Local-energy lower bounds in the M = 0⁺ sector of charges −2, −1, +3 with masses 1, 1, 1 in a plane

Particles 1, 2 and 3 have charges −2, −1, +3 and masses 1, 1, 1, and move in a continuous plane, with 1/r potentials. With ħ = 1,
H = p₁²/2 + p₂²/2 + p₃²/2 − 6/r₁ − 3/r₂ + 2/r₁₂,
where r₁ and r₂ are measured from particle 3 and p₃ = −p₁ − p₂.
The M = 0⁺ sector has angular momentum 0 and even parity under reflection. Its continuum starts at E∞ = −36, the 1s energy of the pair (1, 3), whose reduced mass is 0.5. Bound the bottom E₁ of its spectrum from below without knowing any higher level, with gaps relative to the binding energy B = E∞ − E₁.

Bounds and the final range are rounded outwards (lower ends down, upper ends up). Gaps come from the printed numbers.

Barta's inequality. Take φ = exp(−S), which needn't be normalizable. Writing ψ = φf gives ⟨H⟩ = ∫ |φ|² Σᵢ|∇ᵢf|²/(2mᵢ) + ⟨Hφ/φ⟩, so E₁ is at least the infimum of the local energy Hφ/φ = V + Σᵢ(ΔᵢS − |∇ᵢS|²)/(2mᵢ). The poles of the potential V cancel if S's slope in each distance is exactly that pair's reduced mass times its attraction, divided by ½ (in a plane), here 0.5 × 6/0.5, 0.5 × 3/0.5 and −0.5 × 2/0.5. That gives S₀ = 6r₁ + 3r₂ − 2r₁₂ and, with θᵢ the angle at particle i,
Hφ/φ = −49 + 12 cos θ₁ + 6 cos θ₂ − 18 cos θ₃.
This is least on a straight line, since a stationary triangle would need all three cosines' coefficients to share a strict sign. With particle 1, 2 or 3 in the middle it is −73, −61 or −13, so E₁ ≥ −73. Dropping the repulsion and p₃² gives −90, which is worse. From above, 140 Hylleraas terms give E₁ ≤ −37.852, which sets the scale B ≈ 1.852.

Cubic corrections. Take S = S₀ + P/(ℓ² + r₁² + r₂²) with ℓ = 0.3, where the cubic P leaves those slopes unchanged wherever two particles meet. Hφ/φ is concave in P, so the best P solves a convex problem. Its terms were dropped one at a time, always the one least missed on a sample of triangles. The table admits them in the reverse order, and gives the best bound so far:
term added | E₁ ≥ | gap/B
r₁₂² | −73 | 19
r₂(r₁² − r₁₂²) | −62.3 | 13
r₁³ | −54.7 | 9.1
[r₁r₂(r₁ + r₂ − r₁₂) + r₁₂(r₁² + r₂²)/2] | −53.9 | 8.7
r₁(r₂² − r₁₂²) | −53.6 | 8.5
r₁₂³ | −53.3 | 8.3
r₂³ | −50.5 | 6.8
r₁² | −50 | 6.6
r₂² | −49.5 | 6.3
r₁₂(r₁² − r₂²) | −49.4 | 6.2
With all the terms, ℓ = 0.05 gives −57.3, ℓ = 0.1 gives −53.6, ℓ = 0.6 gives −51.2 and ℓ = 1 gives −55.

Certificates. Clearing denominators turns Hφ/φ − E into a polynomial of degree 11, and its Bernstein coefficients are checked to be nonnegative on boxes of size and shape that cover all triangles, however large. With P's coefficients rounded, which can cost a little,
P = 0.64r₁₂² − 1.3r₂(r₁² − r₁₂²) proves E₁ ≥ −62.5;
P = 0.58r₁₂² − 1.1r₁³ − 0.86r₂(r₁² − r₁₂²) proves E₁ ≥ −54.7;
P = 0.212r₁² + 0.14r₂² + 0.516r₁₂² − 2.56r₁³ − 1.2r₂³ − 1.06r₁₂³ − 1.55r₁(r₂² − r₁₂²) − 2.11r₂(r₁² − r₁₂²) + 2.36[r₁r₂(r₁ + r₂ − r₁₂) + r₁₂(r₁² + r₂²)/2] proves E₁ ≥ −49.6. On a few triangles, the local energy of S₀ compares as follows with that for the last P, whose three parts use the unrounded slopes:
r₁, r₂, r₁₂ | Hφ/φ for S₀ | S's three slopes | V | terms linear in S | quadratic term | Hφ/φ
0.1, 0.2, 0.1 | −73 | 5.89, 2.73, −0.581 | −55 | 70 | −60 | −45
0.1, 0.5, 0.6 | −13 | 5.86, 1.49, 1.19 | −62.667 | 56.349 | −37.896 | −44.214
0.2, 0.1, 0.1 | −61 | 4.79, 3.21, −0.661 | −40 | 52 | −48 | −36
0.2, 1, 1 | −44 | 5.77, 1.18, 1.05 | −31 | 28 | −38 | −41
0.3, 0.4, 0.5 | −37 | 4.27, 2.28, 1.06 | −23.5 | 11.3 | −29.3 | −41.5
0.4, 0.5, 0.1 | −73 | 4.86, 2.78, −1.16 | −1 | 10 | −49 | −40
0.5, 0.2, 0.4 | −51 | 3.08, 3.48, 0.547 | −22 | 26 | −30 | −26
0.6, 0.8, 1 | −37 | 3.86, 2.23, 0.876 | −12 | 4 | −24 | −32

What holds the cubic bound down at ℓ = 0.3. The dual optimum (uncertified) is a distribution over the triangles where Hφ/φ is least. Each row merges nearby triangles and shows the heaviest:
weight | r₁, r₂, r₁₂
39% | 0.158, 0.320, 0.427
24% | 0.101, 0.101, ≈ 0 (flat)
15% | infinitely large, as 1.00 : 1.00 : ≈ 0 (flat)
12% | infinitely large, as ≈ 0 : 1.00 : 1.00 (flat)
6% | ≈ 0, 0.251, 0.251 (flat)
4% | 0.199, ≈ 0, 0.199 (flat)
< 1% | all others

Higher degrees. Take S = S₀ + P/(ℓ² + r₁² + r₂²)ⁿ, with P of degree 2n + 1 and ℓ from a coarse scan:
n | coefficients | ℓ | E₁ ≥ | gap/B | seconds
1 | 10 | 0.3 | −49.4 | 6.2 | 0.8
2 | 40 | 0.3 | −39.5 | 0.89 | 4
3 | 98 | 0.2 | −38.191 | 0.18 | 30
So −38.191 ≤ E₁ ≤ −37.852. The binding energy lies between 1.852 and 2.191.